Temple's bound for H₈⁷⁺ as an uneven chain

Nuclei 1–8, each of charge 1, are fixed on the z axis at 0, 1.2, 2.4, 3.2, 4, 4.8, 6 and 7.2. An electron in ℝ³, at distances r₁, …, r₈ from them, has H = −½Δ − 1/r₁ − … − 1/r₈ in atomic units. We enclose its ground energy E from a trial function's mean ⟨H⟩ and variance σ².

Bounds are rounded outwards (lower ones down, upper ones up), and gaps come from the printed numbers. Each basis's ⟨H⟩ and Eckart's numerator are rounded up, and ρ and Eckart's denominator down.

The point group D∞h makes the sites within {1,8}, {2,7}, {3,6} and {4,5} equivalent. The distances, which the sums use unrounded, are
site | to 1 | to 2 | to 3 | to 4 | to 5 | to 6 | to 7 | to 8 | others' charge/distance, summed | ⟨H⟩ in its 1s orbital
1 | 0 | 1.2 | 2.4 | 3.2 | 4 | 4.8 | 6 | 7.2 | 2.33 | −2.65
2 | 1.2 | 0 | 1.2 | 2 | 2.8 | 3.6 | 4.8 | 6 | 3.18 | −3.31
3 | 2.4 | 1.2 | 0 | 0.8 | 1.6 | 2.4 | 3.6 | 4.8 | 4.03 | −3.82
4 | 3.2 | 2 | 0.8 | 0 | 0.8 | 1.6 | 2.8 | 4 | 4.54 | −4.03

The ground state has no node, so the group leaves it unchanged, and all trial functions below are invariant too. If ρ is at most the next level of that symmetry, then ⟨(H−E)(H−ρ)⟩ ≥ 0, so E ≥ ⟨H⟩ − σ²/(ρ − ⟨H⟩) once ⟨H⟩ < ρ. Birman–Schwinger with N Sturmian shells on each of the 8 sites and a bounded tail certifies these floors under the first three such levels:
N | lowest | second | third | time
2 | −6.71 | −5.90 | −5.59 | 30 ms
4 | −5.12 | −4.00 | −3.33 | 20 ms
6 | −4.81 | −3.59 | −2.76 | 30 ms
8 | −4.74 | −3.47 | −2.57 | 50 ms
12 | −4.72 | −3.42 | −2.48 | 0.1 s
20 | −4.709 | −3.403 | −2.453 | 1.0 s
So take ρ = −3.41.

As a first trial function u, add up
e^(−2.5rᵢ²) for i = 2,7;
−e^(−0.3rᵢ²) + 5e^(−2.5rᵢ²) for i = 3,6;
2e^(−0.3rᵢ²) + 10e^(−2.5rᵢ²) for i = 4,5.
With T = −½Δ and V = T − H, normalized u has ⟨T⟩ = 1.74, ⟨V⟩ = 6.32, ‖Tu‖² = 7.55, 2⟨Tu,Vu⟩ = 28.59 and ⟨V²⟩ = 44.18. So ⟨H⟩ is in [−4.58, −4.57] and σ² = ‖Hu‖² − ⟨H⟩² ≈ 7.55 − 28.59 + 44.18 − 20.92, from unrounded integrals, is at most 2.23, which gives E ≥ −4.58 − 2.23/1.16 ≥ −6.51.

Now give each site Gaussians with exponents 0.06×2.5ʲ, j = 0–31 for s, 1–10 for p, 1–6 for d and 2–4 for f, and keep their combinations of that symmetry; the interval integrals take 25 s. Temple uses the Ritz vector, and Lehmann's bound is Temple's maximized over the basis, which grows in j or in angular momentum, whichever gives the smaller σ². The split is the percentage of σ² within 0.08 of a site, from 0.08 to 0.8, and beyond 0.8 (uncertified).
basis | size | ⟨H⟩ | σ² ≤ | split | Temple | Lehmann | its gap/(−E)
s, j≤3 | 16 | −4.602 | 1.62 | 38/52/10 | −5.97 | −5.77 | 25%
s, j≤6 | 28 | −4.704 | 0.681 | 87/13/<1 | −5.24 | −5.17 | 9.9%
s, j≤10 | 44 | −4.7066 | 0.137 | 89/11/<1 | −4.813 | −4.803 | 2.0%
s, j≤15 | 64 | −4.7066 | 0.0273 | 46/52/2 | −4.728 | −4.726 | 0.41%
sp, j≤15 | 104 | −4.7072 | 0.0161 | 78/21/1 | −4.720 | −4.719 | 0.25%
sp, j≤20 | 124 | −4.70721 | 0.00530 | 32/65/3 | −4.7113 | −4.7106 | 0.072%
spd, j≤20 | 148 | −4.707317 | 0.00130 | 98/1/1 | −4.70832 | −4.70830 | 0.021%
spd, j≤25 | 168 | −4.707317 | 0.000156 | 85/11/4 | −4.70744 | −4.70744 | 0.0026%
spd, j≤31 | 192 | −4.7073172 | 3.64×10⁻⁵ | 34/46/20 | −4.707346 | −4.707342 | 0.00053%
spdf, j≤31 | 204 | −4.7073172 | 3.44×10⁻⁵ | 35/44/21 | −4.707344 | −4.707341 | 0.00051%
In the last row Temple's bound is 3.44×10⁻⁵/1.30 ≈ 2.6×10⁻⁵ under ⟨H⟩, and beats the Sturmian floor −4.709.

Raising the top exponent from 5.5×10⁶ to 5.3×10⁸ divides σ² by 8.3 and lifts Temple's bound by 0.00088, while the unrounded ⟨H⟩ moves by less than 10⁻⁹. A missing cusp costs variance in proportion to (charge × ψ)² at the site. The best ψ has |ψ| = 0.012 at {1,8}, |ψ| = 0.094 at {2,7}, |ψ| = 0.46 at {3,6} and |ψ| = 0.78 at {4,5}, which, counting every site, predicts shares of <1%, 1%, 26% and 73%; within 0.08 of the sites, the row spd, j≤20 has <1%, 1%, 25% and 74%.

Leaving out some of the 204 functions moves the two unrounded bounds as follows:
left out | ⟨H⟩ rises by | Lehmann falls by
j>10 | 7.9×10⁻⁶ | 0.087
exponents up to 0.15 | 2.1×10⁻⁶ | 1.1×10⁻⁵
p | 0.00011 | 0.0026
d | 7.0×10⁻⁵ | 0.0018
f | 1.9×10⁻⁸ | 6.9×10⁻⁷
those on {1,8} | 9.5×10⁻⁶ | 2.7×10⁻⁵
those on {2,7} | 0.00054 | 0.00047
those on {3,6} | 0.0058 | 0.052
those on {4,5} | 0.024 | 0.055

The second level's floor from N = 2, −5.90, is under E itself and can't serve as ρ. With ρ = −4 from N = 4, Temple's last gap would be 4.9×10⁻⁵ in place of 2.6×10⁻⁵. Ignoring symmetry, ρ couldn't exceed the first excited level, about −3.958 (uncertified), which would widen the gap at least 1.7-fold. Lehmann's method with two levels under ρ = −2.46 gives E ≥ −4.707331. Its floor for the second level of this symmetry, with the second Ritz value, puts that level in [−3.400355, −3.400324], which is [1.306962, 1.307007] above E. By Eckart's inequality, at most (⟨H⟩ − E)/(ρ − E) ≤ 1.4×10⁻⁵/1.29 ≤ 1.1×10⁻⁵ of the last Ritz vector's squared norm lies outside the true state. Altogether −4.707331 ≤ E ≤ −4.7073172.